A sum of squares for a multi-spin Ising model in a transverse field on a star with three arms

Each site has a spin ½ with Pauli matrices X, Y, Z, and a string is a product of these. Enclose the lowest eigenvalue E₀ of
  H = −Z₁Z₃Z₄ − Z₁Z₂Z₃ + Z₁Z₂Z₄ − 2X₁ − 2X₂ − X₃ − 2X₄

Bounds are rounded outwards (lower ones down, upper ones up). Unless stated otherwise, percentages come from the rounded numbers as printed.

Giving each term its own lowest eigenvalue, E₀ ≥ −10. The aim is to write the energy as a constant plus squares A†A, whose means cannot be negative. H is unchanged by the site permutation (2 4). Average the ground state over the group that this generates, and write ≃ between operators that then have equal means. Then H ≃ −2Z₁Z₂Z₃ + Z₁Z₂Z₄ − 2X₁ − 4X₂ − X₃. In A†A, two strings with real coefficients leave a cross term only if they commute, and a relative factor i reverses that. Take
  A₁ = Z₁Z₂Z₄ − 3X₁ + 3X₃ + iY₁
    A₁†A₁ = 20 + 6Z₁Z₂X₃Z₄ + 2X₁Z₂Z₄ − 18X₁X₃ + 6Z₁
  A₂ = 2 − 10Z₁Z₃Z₄ + 6iY₁Z₃Z₄ + 3iZ₁Y₃Z₄ − Z₂Z₃ + Z₂Z₄
    A₂†A₂ = 151 − 40Z₁Z₃Z₄ − 4Z₂Z₃ + 4Z₂Z₄ − 120X₁ − 60X₃ + 20Z₁Z₂Z₄ − 20Z₁Z₂Z₃ + 36X₁X₃ − 6Z₁Z₂X₃Z₄ − 2Z₃Z₄ ≃ 151 − 60Z₁Z₂Z₃ − 6Z₂Z₃ + 4Z₂Z₄ − 120X₁ − 60X₃ + 20Z₁Z₂Z₄ + 36X₁X₃ − 6Z₁Z₂X₃Z₄
  A₃ = 10 − 3Z₁Z₃Z₄ + 2Z₁Z₂Z₄ − 10X₄ + Z₃Z₄
    A₃² = 214 − 60Z₁Z₃Z₄ + 40Z₁Z₂Z₄ − 200X₄ + 20Z₃Z₄ − 12Z₂Z₃ − 6Z₁ + 4Z₁Z₂Z₃ ≃ 214 − 56Z₁Z₂Z₃ + 40Z₁Z₂Z₄ − 200X₂ + 8Z₂Z₃ − 6Z₁
Let W = A₁†A₁ + A₂†A₂ + A₃², and compare it with the energy term by term:
operator | coefficient in W | in 60H
Z₁Z₂Z₃ | −60 − 56 = −116 | −120
Z₁Z₂Z₄ | 20 + 40 = 60 | 60
X₁ | −120 | −120
X₂ | −200 | −240
X₃ | −60 | −60
Z₁Z₂X₃Z₄ | 6 − 6 = 0 | 0
X₁Z₂Z₄ | 2 | 0
X₁X₃ | −18 + 36 = 18 | 0
Z₁ | 6 − 6 = 0 | 0
Z₂Z₃ | −6 + 8 = 2 | 0
Z₂Z₄ | 4 | 0
1 | 20 + 151 + 214 = 385 | 0
So 60H ≃ W − 385 − 4Z₁Z₂Z₃ − 40X₂ − 2X₁Z₂Z₄ − 18X₁X₃ − 2Z₂Z₃ − 4Z₂Z₄. As ⟨W⟩ ≥ 0 and no string's mean exceeds 1 in size, E₀ ≥ (−385 − 4 − 40 − 2 − 18 − 2 − 4)/60 = −91/12 ≥ −7.5834.

For an upper bound, start from the state with X₁ = X₂ = X₃ = X₄ = 1. With c = cos θ and s = sin θ, U = exp(iθG/2) has U†PU = cP + i·sPG if P anticommutes with G. Apply U in turn for
  G = Z₁Z₃Y₄, c₁ = 40/41, s₁ = 9/41
  G = Z₁Y₂Z₃, c₂ = 40/41, s₂ = 9/41
  G = Z₁Z₂Y₄, c₃ = 40/41, s₃ = −9/41
Only products of the fixed strings have nonzero means in the starting state, so ⟨Z₁Z₃Z₄⟩ = s₁c₃ = 360/1681, ⟨Z₁Z₂Z₃⟩ = s₂ = 9/41, ⟨Z₁Z₂Z₄⟩ = c₁s₃ = −360/1681, ⟨X₁⟩ = c₁c₂c₃ = 64000/68921, ⟨X₂⟩ = c₂c₃ = 1600/1681, ⟨X₃⟩ = c₁c₂ = 1600/1681, ⟨X₄⟩ = c₁c₃ = 1600/1681. This gives ⟨H⟩ = −360/1681 − 9/41 − 360/1681 − 2·(64000/68921) − 2·(1600/1681) − 1600/1681 − 2·(1600/1681) ≤ −7.2640.

Hence −7.5834 ≤ E₀ ≤ −7.2640, a gap of 4.4% of the trial energy's depth below the spectrum's mean (at 0). Numerically (uncertified) E₀ ≈ −7.2930, so the lower bound has 91% of the slack. Of the unrounded lower bound's slack in the ground state, in shares rounded to add up, the squares in turn hold 6%, 7%, 13%, and the leftover terms 74%.